LiBe⁶⁺ at a bond length of 2.5, lowest δ state: a lower bound from the local energy, built term by term

An electron moves around two fixed nuclei on the z axis: A, of charge 4, at z = −1.25, and B, of charge 3, at z = 1.25. Its distances are a from A and b from B. E is the lowest level with angular momentum 2 about the z axis. In atomic units, without the constant Coulomb energy between A and B,
  H = −∇²/2 + V, with V = −4/a − 3/b.
A large variational calculation gives E ≈ −1.92617 (computed), and the continuum for this symmetry starts at 0. The task is to prove a lower bound without a basis set.

Use the prolate spheroidal coordinates λ = 2(a + b)/5 and μ = 2(a − b)/5, and let p = λ² − μ², so that λ ≥ 1, −1 ≤ μ ≤ 1 and V = 4μ/(5p) − 28λ/(5p). The lowest state is unique and has no nodes beyond those that its symmetry forces, so it is χ times a function of λ and μ, where χ = (x + iy)². As ∇²χ = 0, ∇²(χf) = χΔf, where Δf = ∇²f + 2∇χ·∇f/χ. Then
  |∇λ|² = 16(λ² − 1)/(25p), |∇μ|² = 16(1 − μ²)/(25p), ∇λ·∇μ = 0, Δλ = 96λ/(25p), Δμ = −96μ/(25p).

The local energy of φ = χ exp(−S) is
  W = Hφ/φ = V + ΔS/2 − |∇S|²/2.
For any state ψ of this form, integration by parts gives ⟨ψ|H − W|ψ⟩ = ∫|∇ψ − ψ∇φ/φ|²/2 ≥ 0, so E ≥ inf W (Barta's inequality). Here S must be finite inside the region. It may have cusps, but no kink across a surface, which would add a delta function to W. W is concave in the coefficients of S, so optimizing them is a convex problem with one constraint for each configuration, and only a few constraints are active. Adding a multiple of f to S changes W at the rate Δf/2 − ∇S·∇f. It can raise the best bound by at most its coefficient times the sum of these rates, weighted by the active constraints' Lagrange multipliers. Limits are for ε → 0⁺. Where W diverges, the constraint is that its leading coefficient is not negative, and the rates are those of that coefficient. The rates use the printed coefficients. Multipliers and optimized values are only computed. The multipliers add up to 1, apart from those where W diverges, and negligible ones are left out. “Proved” means that W ≥ the bound, with its denominators cleared, was verified rigorously for all configurations by Bernstein subdivision. Proved bounds are rounded down, and the gaps and their percentages come from the bounds and E as printed.

Start with S = αλ + βμ, for which
  W = −8α²(λ² − 1)/(25p) − 8β²(1 − μ²)/(25p) + 4(12α − 35)λ/(25p) + 4(5 − 12β)μ/(25p).
With β = 0.42 and α = 2.92, E ≥ −2.73 is proved, which leaves a gap of 0.80 to the computed E.
At the optimum, the active constraints are:
  (1) λ = 3, μ = 1 (on the axis, 2.5 from B): W = −0.32α² + 0.72α − 0.24β − 2, multiplier 1
  (2) λ = 1, μ = ε − 1 (at A): εW → 0.96α + 0.96β − 3.2, multiplier 0.72
  (3) λ = 1 + ε, μ = 1 (at B): εW → 0.96α − 0.96β − 2.4, multiplier 0.47
Constraint (1) lies on μ = 1, where
  W = −8α²/25 + 4(5 − 12β)/(25(λ² − 1)) + 4(12α − 35)λ/(25(λ² − 1)).

Each new term comes from a scan of simple ones, with constants sized from the variational wave function. Every candidate in turn is added, with all the coefficients roughly optimized, and one is picked by how much of the gap it closes, with a penalty for a long Δf. The other candidates shown are sampled afterwards, favouring those that gain, but leaving out any that beat it or nearly tie. Pairs of the candidates shown are tried too, though some may be skipped. A pair is kept only if it looks clearly better than those tried that include the term picked and have no tiny coefficient. The search also tries dropping a term that it added earlier, or changing any constant in it. These tries are reported only when they are adopted.

Round 1. About 45 candidates are tried for a term γf, including these:
  f = μ/(0.5 + λ), Δf = (−96μ/(0.5 + λ) − 96λμ/(0.5 + λ)² + 32μ(λ² − 1)/(0.5 + λ)³)/(25p).
  f = ln(4 + μ), Δf = (16(μ² − 1)/(4 + μ)² − 96μ/(4 + μ))/(25p).
  f = μ⁴, Δf = 192(μ² − 3μ⁴)/(25p).
  f = μ⁵, Δf = 32(2μ³ − 5μ⁵)/(5p).
  f = μ³, Δf = 96(μ − 4μ³)/(25p).
  f = μ²/(0.5 + μ²), Δf = 64(1 − 13μ² − 6μ⁴)/(25(1 + 2μ²)³(λ² − μ²)).
  f = ln(4 − μ), Δf = (96μ/(4 − μ) − 16(1 − μ²)/(4 − μ)²)/(25p).
With all the coefficients optimized again:
  f | rates at (1), (2), (3) | weighted sum | best γ | bound
  μ/(0.5 + λ) | 0.040, 1.1, −1.1 | 0.32 | no gain (meaning under about 1% of what is left to gain)
  ln(4 + μ) | −0.048, 0.32, −0.19 | 0.093 | 16 | −1.98
  μ⁴ | −0.96, −3.8, −3.8 | −5.5 | −0.45 | −2.07
  μ⁵ | −1.2, 4.8, −4.8 | 0 | no gain
  μ³ | −0.72, 2.88, −2.88 | 0 | no gain
  μ²/(0.5 + μ²) | −0.11, −0.43, −0.43 | −0.62 | −1.0 | −2.25
  ln(4 − μ) | 0.08, −0.19, 0.32 | 0.094 | 15 | −1.95
Keep ln(4 − μ), so that S = αλ + βμ + γ ln(4 − μ).
With γ = 15, β = 4.255 and α = 2.24, E ≥ −1.952 is proved, which leaves a gap of 0.026.
At the optimum, the active constraints are:
  (1) λ = 1.87, μ = 0.23 (2.1 from B): multiplier 0.58
  (2) λ = 1.87, μ = −0.6 (1.6 from A): multiplier 0.42

Round 2. About 40 candidates are tried for a term δf, including these:
  f = ln(1.3 − μ), Δf = (96μ/(1.3 − μ) − 16(1 − μ²)/(1.3 − μ)²)/(25p).
  f = 1/(4 + μ), Δf = (96μ/(4 + μ)² + 32(1 − μ²)/(4 + μ)³)/(25p).
  f = λ/(2 + λ), Δf = (96λ/(2 + λ) + 32(1 − 4λ²)/(2 + λ)² + 32(λ³ − λ)/(2 + λ)³)/(25p).
  f = ln(0.5 + λ), Δf = (96λ/(0.5 + λ) − 16(λ² − 1)/(0.5 + λ)²)/(25p).
  f = μ³.
  f = λμ², Δf = 32(λ − 4λμ²)/(25p).
With all the coefficients optimized again:
  f | rates at (1), (2) | weighted sum | best δ | bound
  ln(1.3 − μ) | 0.0884, −0.143 | −0.0088 | −0.16 | −1.9498
  1/(4 + μ) | 0.0122, −0.0172 | −0.00015 | no gain
  λ/(2 + λ) | −0.016, −0.017 | −0.016 | −1.3 | −1.9296
  ln(0.5 + λ) | −0.040, −0.044 | −0.042 | −0.49 | −1.9301
  μ³ | 0.093, 0.021 | 0.063 | 0.011 | −1.9509
  λμ² | 0.18, −0.29 | −0.017 | −0.053 | −1.9507
Keep λ/(2 + λ), so that S = αλ + βμ + γ ln(4 − μ) + δλ/(2 + λ).
With δ = −1.3, γ = 14.7, β = 4.182 and α = 2.4037, E ≥ −1.9298 is proved, which leaves a gap of 0.0036.
At the optimum, the active constraints are:
  (1) λ = 1.58, μ = 0.23 (1.7 from B): multiplier 0.4
  (2) λ = 2.7, μ = −0.6 (2.6 from A): multiplier 0.33
  (3) λ = 1.58, μ = −0.61 (1.2 from A): multiplier 0.19
  (4) λ = 2.7, μ = 0.2 (3.1 from B): multiplier 0.08

Round 3. About 35 candidates are tried for a term ηf, including these:
  f = ln(0.05 + μ²), Δf = (32(1 − 7μ²)/(0.05 + μ²) + 64(μ⁴ − μ²)/(0.05 + μ²)²)/(25p).
  f = μ³.
  f = 1/λ, Δf = −32(1/λ³ + 2/λ)/(25p).
  f = 1/(2 − μ), Δf = (32(1 − μ²)/(2 − μ)³ − 96μ/(2 − μ)²)/(25p).
With all the coefficients optimized again:
  f | rates at (1), (2), (3), (4) | weighted sum | best η | bound
  ln(0.05 + μ²) | −1.2, −0.42, −1.4, −0.25 | −0.90 | −0.00040 | −1.9293
  μ³ | 0.13, 0.010, 0.060, 0.041 | 0.070 | 0.011 | −1.9293
  1/λ | −0.052, 0.11, −0.060, 0.10 | 0.012 | 0.011 | −1.9295
  1/(2 − μ) | −0.035, 0.019, 0.064, −0.010 | 0.0036 | 0.61 | −1.9279
Keep 1/(2 − μ), so that S = αλ + βμ + γ ln(4 − μ) + δλ/(2 + λ) + η/(2 − μ).
With η = 0.6, δ = −1.3, γ = 16.44, β = 4.485 and α = 2.402, E ≥ −1.92796 is proved, which leaves a gap of 0.0018.
At the optimum, the active constraints are:
  (1) λ = 2.7, μ = −0.47 (2.8 from A): multiplier 0.413
  (2) λ = 1.58, μ = −0.47 (1.4 from A): multiplier 0.33
  (3) λ = 1.58, μ = 0.37 (1.5 from B): multiplier 0.25
  (4) λ = 2.7, μ = 0.4 (2.9 from B): multiplier 0.006
  (5) λ = 1.5, μ = 1 (on the axis, 0.63 from B): multiplier 0.001

Round 4. About 30 candidates are tried for a term ζf, including these:
  f = 1/(1.3 − μ), Δf = (32(1 − μ²)/(1.3 − μ)³ − 96μ/(1.3 − μ)²)/(25p).
  f = 1/(2 + μ), Δf = (96μ/(2 + μ)² + 32(1 − μ²)/(2 + μ)³)/(25p).
  f = λμ².
  f = λ², Δf = 32(7λ² − 1)/(25p). It makes ε²W → −32ζ²/25 at λ = 1/ε + 1, μ = 0, so ζ = 0.
  f = μ³.
  f = ln(0.5 + μ²), Δf = (32(1 − 7μ²)/(0.5 + μ²) + 64(μ⁴ − μ²)/(0.5 + μ²)²)/(25p).
With all the coefficients optimized again:
  f | rates at (1), (2), (3), (4), (5) | weighted sum | best ζ | bound
  1/(1.3 − μ) | 0.0331, 0.103, −0.106, −0.0438, −17.1 | 0.0038 | no gain
  1/(2 + μ) | −0.0076, −0.023, 0.079, 0.026, 0.17 | 0.0093 | 0.079 | −1.92721
  λμ² | −0.097, 0.14, 0.022, −0.14, −3.7 | 0.0071 | no gain
  μ³ | −0.057, −0.18, 0.12, 0.033, −4.6 | −0.057 | −0.012 | −1.92747
  ln(0.5 + μ²) | −0.045, −0.14, −0.19, −0.086, −2.0 | −0.11 | −0.011 | −1.92682
Keep ln(0.5 + μ²), so that S = αλ + βμ + γ ln(4 − μ) + δλ/(2 + λ) + η/(2 − μ) + ζ ln(0.5 + μ²).
With ζ = −0.011, η = 0.516, δ = −1.31, γ = 15.49, β = 4.2682 and α = 2.402, E ≥ −1.92685 is proved, which leaves a gap of 0.00068.
At the optimum, the active constraints are:
  (1) λ = 1.58, μ = 0.08 (1.9 from B): multiplier 0.357
  (2) λ = 2.68, μ = 0.36 (2.9 from B): multiplier 0.24
  (3) λ = 1.58, μ = −0.61 (1.2 from A): multiplier 0.23
  (4) λ = 2.7, μ = −0.6 (2.6 from A): multiplier 0.15
  (5) λ = 2.7, μ = 1 (on the axis, 2.1 from B): multiplier 0.02
  (6) λ = 1.58, μ = 0.36 (1.5 from B): multiplier 0.003

Round 5. About 25 candidates are tried for a term κf, including these:
  f = μ²/(0.5 + μ²).
  f = 1/λ², Δf = −96(1/λ⁴ + 1/λ²)/(25p).
  f = μ²/(0.2 + μ²), Δf = 32(1 − 22μ² − 15μ⁴)/(5(1 + 5μ²)³(λ² − μ²)).
  f = μ⁵.
With all the coefficients optimized again:
  f | rates at (1), (2), (3), (4), (5), (6) | weighted sum | best κ | bound
  μ²/(0.5 + μ²) | 0.42, −0.085, −0.38, −0.11, −0.14, −0.25 | 0.022 | 0.013 | −1.92664
  1/λ² | −0.0040, 0.090, −0.0047, 0.092, 0.10, −0.0042 | 0.035 | 0.0040 | −1.92673
  μ²/(0.2 + μ²) | 0.92, −0.23, −0.46, −0.14, −0.085, −0.70 | 0.14 | 0.0011 | −1.92677
  μ⁵ | 0.0013, 0.027, −0.18, −0.058, −1.5, 0.081 | −0.073 | −0.0040 | −1.92657
Keep μ⁵, so that S = αλ + βμ + γ ln(4 − μ) + δλ/(2 + λ) + η/(2 − μ) + ζ ln(0.5 + μ²) + κμ⁵.
With κ = −0.004, ζ = −0.0092, η = 0.58, δ = −1.31, γ = 15.844, β = 4.33947 and α = 2.40174, E ≥ −1.92659 is proved, which leaves a gap of 0.00042.
At the optimum, the active constraints are:
  (1) λ = 2.68, μ = −0.05 (3.3 from A): multiplier 0.402
  (2) λ = 1.58, μ = −0.57 (1.3 from A): multiplier 0.25
  (3) λ = 1.58, μ = −0.05 (1.9 from A): multiplier 0.16
  (4) λ = 1.58, μ = 0.4 (1.5 from B): multiplier 0.15
  (5) λ = 2.7, μ = 1 (on the axis, 2.1 from B): multiplier 0.02
  (6) λ = 2.7, μ = 0.4 (2.9 from B): multiplier 0.01
  (7) λ = 1.5, μ = −1 (on the axis, 0.63 from A): multiplier 0.008
Constraint (7) lies on μ = −1, where
  W = 48δλ/(25(2 + λ)(λ² − 1)) − 16δ/(25(2 + λ)²) − 48δλ²/(25(2 + λ)²(λ² − 1)) + 16δλ/(25(2 + λ)³) + 4(180β − 36γ − 240ζ + 20η + 900κ − 75)/(375(λ² − 1)) + 4(12α − 35)λ/(25(λ² − 1)) − 8(α + δ/(2 + λ) − δλ/(2 + λ)²)²/25.

Round 6. About 19 candidates are tried for a term νf, including these:
  f = λ². It makes ε²W → −32ν²/25 at λ = 1/ε + 1, μ = 0, so ν = 0.
  f = μ⁴.
  f = μ³.
  f = λμ².
  f = 1/λ.
  f = 1/λ².
With all the coefficients optimized again:
  f | best ν | bound
  μ⁴ | no gain
  μ³ | 0.0017 | −1.92656
  λμ² | no gain
  1/λ | 0.010 | −1.92649
  1/λ² | 0.0040 | −1.92648
Keep 1/λ², so that S = αλ + βμ + γ ln(4 − μ) + δλ/(2 + λ) + η/(2 − μ) + ζ ln(0.5 + μ²) + κμ⁵ + ν/λ².
With ν = 0.004, κ = −0.004, ζ = −0.0092, η = 0.58, δ = −1.282, γ = 15.844, β = 4.33944 and α = 2.39892, E ≥ −1.92649 is proved, which leaves a gap of 0.00032.

In all, S = 2.39892λ + 4.33944μ + 15.844 ln(4 − μ) − 1.282λ/(2 + λ) + 0.58/(2 − μ) − 0.0092 ln(0.5 + μ²) − 0.004μ⁵ + 0.004/λ²
gives E ≥ −1.92649. The gap is 0.040% of the first one, and 0.017% of the binding energy. Optimized, all the terms give −1.92648, and leaving out one that was added earlier would give:
  without ln(4 − μ): −1.9383
  without λ/(2 + λ): −1.9396
  without 1/(2 − μ): −1.9291
  without ln(0.5 + μ²): −1.92730
  without μ⁵: −1.92673